Size consistency of a 2-RDM bound: 5 electrons in 4 orbitals of OF at 2.70 Å, far from the π electrons of the molecule CC=NO

A. OF, with its nuclei 2.70 Å apart along z. We keep 5 electrons in 4 localized ROHF/cc-pVTZ orbitals of the doublet, and freeze the other 12. Filled in the mean field: 1 = σ(O–F), 2 = p(F). Half filled: 3 = p(O). Empty: 4 = σ*(O–F).

B. The molecule C₂H₅NO (SMILES CC=NO, with its heavy atoms numbered from the left). Bond lengths in Å: C2–N 1.26. We keep 4 electrons in 3 localized RHF/6-31G orbitals, and freeze the other 28. Filled in the mean field: 5 = p(O), 6 = π(C2–N). Empty: 7 = π*(C2–N).

H = Σ h_pq E_pq + ½ Σ (pq|rs)(E_pq E_rs − δ_qr E_ps), where E_pq = a_p†a_q + b_p†b_q, and a and b annihilate up and down electrons. Our bounds are for this finite model, defined by these rounded integrals, with h_pq = h_qp, (pq|rs) = (qp|rs) = (rs|pq) and all others zero. All energies are in millihartree.
h11 = −2465, h22 = −2831, h33 = −1954, h44 = −2297, h55 = −1855, h66 = −1543, h77 = −1164, h14 = 415, h23 = 8, h56 = −103, h57 = −45, h67 = 163
(11|11) = 524, (11|22) = 562, (11|33) = 385, (11|44) = 496, (22|22) = 908, (22|33) = 191, (22|44) = 438, (33|33) = 861, (33|44) = 549, (44|44) = 555, (55|55) = 758, (55|66) = 287, (55|77) = 291, (66|66) = 507, (66|77) = 504, (77|77) = 531
(12|12) = 26, (13|13) = 14, (14|14) = 279, (24|24) = 18, (34|34) = 27, (56|56) = 5, (57|57) = 21, (67|67) = 157
(11|14) = −98, (11|23) = −3, (22|14) = −290, (22|23) = −8, (33|14) = 251, (33|23) = 5, (44|14) = 48, (55|56) = 9, (55|57) = 83, (55|67) = −56, (66|56) = 4, (66|57) = −31, (66|67) = −49, (77|56) = −1, (77|57) = −33, (77|67) = −14
(12|24) = −21, (12|34) = 1, (13|34) = 19, (14|23) = 5, (56|57) = 1, (56|67) = −23, (57|67) = −9

A and B are so far apart that they don't interact, but we treat them as one system, so N = 9. Does the error of a lower bound add over the two, and how cheaply can we bound the energy E of the lowest doublet to within 0.05, using no density matrix that covers a whole molecule? The variational 2-RDM (two-electron reduced density matrix) lower bound, or bootstrap, is a semidefinite program. Its unknowns are the one- and two-body moments (expectation values), and it minimizes ⟨H⟩ under conditions that the true state meets. The moments that it finds, the minimizer, need not be those of any state. They can be taken real, and averaged over spin rotations, the changes of orbitals' signs that leave H unchanged and a common phase of A's orbitals. For an open shell, averaging over rotations makes the program smaller but the bound weaker. We start with the sum rules ⟨N⟩ = 9, ⟨E_pq N⟩ = 9⟨E_pq⟩ and ⟨S²⟩ = ¾, and with ⟨O†O⟩ ≥ 0 for every O that removes two electrons (the P condition), adds two (Q) or moves one (G). At each step we try further conditions, going on to larger ones, up to a limit, if none gains much. We shortlist them by their results, and from that list keep the cheapest that meets the target, or else the cheapest that gains at least three quarters as much as the best.

For orbital 1, say, α1 = a1†a1, β1 = b1†b1, α1′ = 1 − α1, n1 = E11, m1 = 2 − n1, q1 = n1 − 1, S1 is its spin, and z1, s1 and d1 project on zero, single and double occupation. A configuration lists the number of electrons in each orbital. The upper bound comes from a trial state, here the lowest doublet eigenvector, at −12448.184. Its main configurations, with their weights rounded down, are 2210220 42.0%, 0212220 27.2%, 1211220 26.5%, 2210202 1.7%, 0212202 1.1%, 1211202 1.1%. Numbers are computed in floating point unless they are called proved. Proved bounds are rounded outwards. Unproved energies and gains can be off by 1 in their last digit, as we round them so that they add up. Working uses the printed numbers, an expectation value given without working uses the unrounded moments, and a 0 may be a small number rounded.

The best way to share the electrons is A with 5 electrons and spin ½, at −8022.342, and B with 4 electrons and spin 0, at −4425.842. On each alone, P, Q and G leave gaps of 0.389 and 0.000, which add up to 0.389. H has no terms that link A and B, so equally good minimizers can differ in the moments that do, and a difference or violation there may cost no energy.

Step 1. P, Q and G give −12449.381, which leaves a gap of 1.197. We show a few of the moments, rounded, in units of 10⁻⁴. We mostly pick ones that differ a lot from the trial state's, or that a test below depends on.
moment | meaning | trial state | minimizer
s1 | σ(O–F) of A singly occupied | 2768 | 575
q1m5 | excess electrons in σ(O–F) of A times holes in p(O) of B | 3 | 25
q1q3 | excess electrons in σ(O–F) of A times excess electrons in p(O) of A | 0 | 227
q4m6 | excess electrons in σ*(O–F) of A times holes in π(C2–N) of B | −125 | −428
q4n7 | excess electrons in σ*(O–F) of A times electrons in π*(C2–N) of B | −129 | −72
S1·S3 | spin correlation of σ(O–F) of A and p(O) of A | −2027 | −632
E41² | a pair from σ(O–F) of A to σ*(O–F) of A | −7066 | −9002
Against the trial state, the minimizer changes the terms of H that move no electrons by +55.53. Among the others, it saves most on moving a pair from σ(O–F) of A to σ*(O–F) of A (−54.02).

From the trial state to the minimizer, A's mean number of electrons goes 5.0000 → 5.0028, its variance 0.0000 → 0.0016 and its squared spin 0.7500 → 0.7879. A's energy changes by −2.196, and B's by +0.999.

To find the numbered tests, we scan thousands of simple inequalities at the minimizer, and pick a few that it breaks, favouring short ones with a large estimated gain.

Erdahl's T2 condition is ⟨O†O + OO†⟩ ≥ 0 for any sum O of products of a creator followed by two annihilators. The three-body terms cancel.
(1) This tests the spins and occupations of σ*(O–F) of A, π(C2–N) of B and π*(C2–N) of B with the T2 operators u = b4†a6b7 and v = b4†b6a7, writing (u,v) for ⟨u†v + vu†⟩.
(u,u) = ⟨β4′α6β7 + β4α6′β7′⟩ = ⟨¼ m6 + ¼ n7 + ¼ q4m6 − ¼ q4n7 − ¼ m6n7 + ⅓ S4·S6 − ⅓ S4·S7 − ⅓ S6·S7⟩ = ¼(839) + ¼(837) + ¼(−428) − ¼(−72) − ¼(1631) + ⅓(−3) − ⅓(−2) − ⅓(−1) ≈ −78, which is already impossible
(v,v) = ⟨β4′β6α7 + β4β6′α7′⟩ = ⟨¼ m6 + ¼ n7 + ¼ q4m6 − ¼ q4n7 − ¼ m6n7 − ⅓ S4·S6 + ⅓ S4·S7 − ⅓ S6·S7⟩ = ¼(839) + ¼(837) + ¼(−428) − ¼(−72) − ¼(1631) − ⅓(−3) + ⅓(−2) − ⅓(−1) ≈ −77, which is already impossible
(u,v) = ⟨−a6†b7†b6a7⟩ = ⟨⅔ S6·S7⟩ = ⅔(−1) ≈ −0.7
For O = u + v, (O,O) = −78 + (−77) + 2(−0.7) ≈ −156, which is impossible. The trial state gives 12.

(2) An odd number of electrons in σ(O–F) of A and p(O) of B leaves a net spin. With Y = q1 − 2 q3 − m5 and T = S1 − S5, Y + 2Tz is odd, so its square is at least 1, and averaging over rotations gives 3Y² + 4T² ≥ 3.
⟨Y²⟩ = ⟨5 + m5 − s1 − 4 s3 + 2 z5 − 4 q1q3 − 2 q1m5 + 4 q3m5⟩ = 50000 + 26 − 575 − 4(9992) + 2(3) − 4(227) − 2(25) + 4(1) = 8535
⟨T²⟩ = ⟨¾ s1 + ¾ s5 − 2 S1·S5⟩ = ¾(575) + ¾(21) − 2(0) = 447
⟨3Y² + 4T² − 3⟩ = 3(8535) + 4(447) − 30000 = −2607, which is impossible. The trial state gives 122.

T1 is like T2, but for products of three annihilators. T2′ extends T2 by letting each of its two squares add its own single annihilators, on any of the same orbitals, to O. Braces limit O to some orbitals. Three sets in braces give the orbitals for each of O's three factors. We can ask that a few orbitals have a positive reduced density matrix, with only the electron numbers and spins that the other orbitals can complete. Its higher moments are new unknowns, shared with any other condition on those orbitals. The Brillouin conditions are ⟨[H, E_pq]⟩ = 0, which holds in any eigenstate.
A condition's cost is its number of Lagrange multipliers: one for an equation or inequality, and r(r + 1)/2 for each spin block with r rows, which makes 3724 for P, Q and G. Its least eigenvalue is that of its matrix at the current minimizer, in the moments' units, with a row for each distinct product of operators. Its gain is the rise in the bound when we add it and solve again. A density matrix has a row for each allowed state. Higher moments are chosen to make the least eigenvalue as large as possible, even where kept conditions share them.
We usually include T1 or T2 on one whole molecule, drawn at random. To search for good orbitals for another condition, we estimate the gains of many choices, solve with up to three of the most promising, and list the best. Other candidates may just take the orbitals of a numbered test. In all we solve with 16 conditions, and list 10.
condition | cost | least eigenvalue | gain
(2) alone | 1 | – | 0.151
T2 on {4}†{6}{7} | 4 | −80 | 0.574
Brillouin conditions | 21 | – | 0.000
T2′ on {1,3} | 81 | −134 | 0.231
density matrix of {4,6,7} | 104 | −5.0 | 0.607
density matrix of {1,3,4} | 104 | −79 | 0.982
(2) for every choice of orbitals | 105 | – | 0.155
T1 on {1,2,3,4} | 220 | −640 | 1.131
T2 on {1,2,3}†{3,4}{1,3,4} | 345 | −810 | 0.724
T2 on {5,6,7} | 423 | −0.96 | 0.030
Nothing comes from the Brillouin conditions, since P, Q and G are the same in any orbitals, so that no rotation of the minimizer can lower its energy. We keep the density matrix of {1,3,4}, and the gap falls to 0.215.

Step 2. The unit is now 10⁻⁵.
moment | meaning | trial state | minimizer
m2 | holes in p(F) of A | 14 | 2066
m5n7 | holes in p(O) of B times electrons in π*(C2–N) of B | 414 | 434
m6n7 | holes in π(C2–N) of B times electrons in π*(C2–N) of B | 16302 | 16317
S3·S6 | spin correlation of p(O) of A and π(C2–N) of B | 0 | −1106
E41 | an electron from σ(O–F) of A to σ*(O–F) of A | 3632 | 2651

A's mean number of electrons goes 5.0000 → 5.0006, its variance 0.0000 → 0.0000 and its squared spin 0.7500 → 0.7912. A's energy changes by −0.335, and B's by +0.120.

(3) X = m5 + m6 − n7, or 4 less the electrons in molecule B, takes integer values, so X² ≥ X.
⟨X⟩ = ⟨m5 + m6 − n7⟩ = 224 + 8205 − 8371 = 58
⟨X²⟩ = ⟨m5 + m6 + n7 + 2 z5 + 2 z6 + 2 d7 + 2 m5m6 − 2 m5n7 − 2 m6n7⟩ = 224 + 8205 + 8371 + 2(25) + 2(3986) + 2(4175) + 2(168) − 2(434) − 2(16317) = 6
⟨½X(X − 1)⟩ = ½(6) − ½(58) = −26, which is impossible. The trial state gives 0.

(4) While π(C2–N) of B holds one electron, the other orbitals have spin 0 or 1, to make ½ in all. Then S6·S = ½(S² + S6² − (S − S6)²) is ¾ or −¼. So S6·S ≥ −¼ s6.
⟨S6·S⟩ = ⟨¾ s6 + S1·S6 + S2·S6 + S3·S6 + S4·S6 + S5·S6 + S6·S7⟩ = ¾(234) + (−80) + (−29) + (−1106) + (−453) + (−124) + (−8) = −1624.5
⟨¼ s6 + S6·S⟩ = ¼(234) + (−1624.5) = −1566, which is impossible. The trial state gives 47.

We solve with 16 conditions, and list 9.
condition | cost | least eigenvalue | gain
(4) alone | 1 | – | 0.063
(4) for every choice of orbitals | 7 | – | 0.095
(3) for every choice of orbitals | 35 | – | 0.064
T2 on {1,2,4}†{3}{1,3} | 51 | −706 | 0.150
T2′ on {6,7} | 81 | −7.1 | 0.017
density matrix of {2,3,4} | 104 | −94 | 0.189
T1 on {1,2,3,4} | 220 | −1368 | 0.196
density matrices of {1,2,3}, {2,3,4} and {3,4,6} | 312 | −106 | 0.189
T2 on {1,2,3,4} | 2380 | −2472 | 0.193
We keep the density matrix of {2,3,4}, and the gap falls to 0.026.

In place of our additions, the density matrices of {1,2,3,4} and {5,6,7} would treat each molecule exactly, cost 951 and leave 0.000. Since H conserves A's number of electrons, we could also fix it with further sum rules, and take the least of the bounds for all possible numbers. For those nearest the trial state's, P, Q and G alone then give −11608.564 for 4, −12448.573 for 5 and −12014.050 for 6.

Our two additions cost 208, and meet the target. Leaving out each addition in turn would lose 0.907 and 0.189. For comparison, P, Q and G would leave 0.020 with all of T1 at a cost of 6958, or 0.000 with all of T2′ at a cost of 74781.

For the member of the multiplet with Sz = S, which S₊ annihilates, instead of the average over rotations, P, Q and G alone would cost 10675 and leave an energy gap of 0.016.

For the conditions that we kept, the Lagrange multipliers write H as a constant plus terms with nonnegative expectation values (a sum-of-squares certificate, too long to print). Rounding them and the trial state, checking in exact arithmetic and rounding the result outwards proves −12448.211 ≤ E ≤ −12448.184.
Evaluating the certificate in the trial state shows where the remaining gap is, rounded so as to add up: 0.008 in P, 0.002 in Q, 0.005 in G, 0.006 in the density matrix of {1,3,4} and 0.005 in the density matrix of {2,3,4}.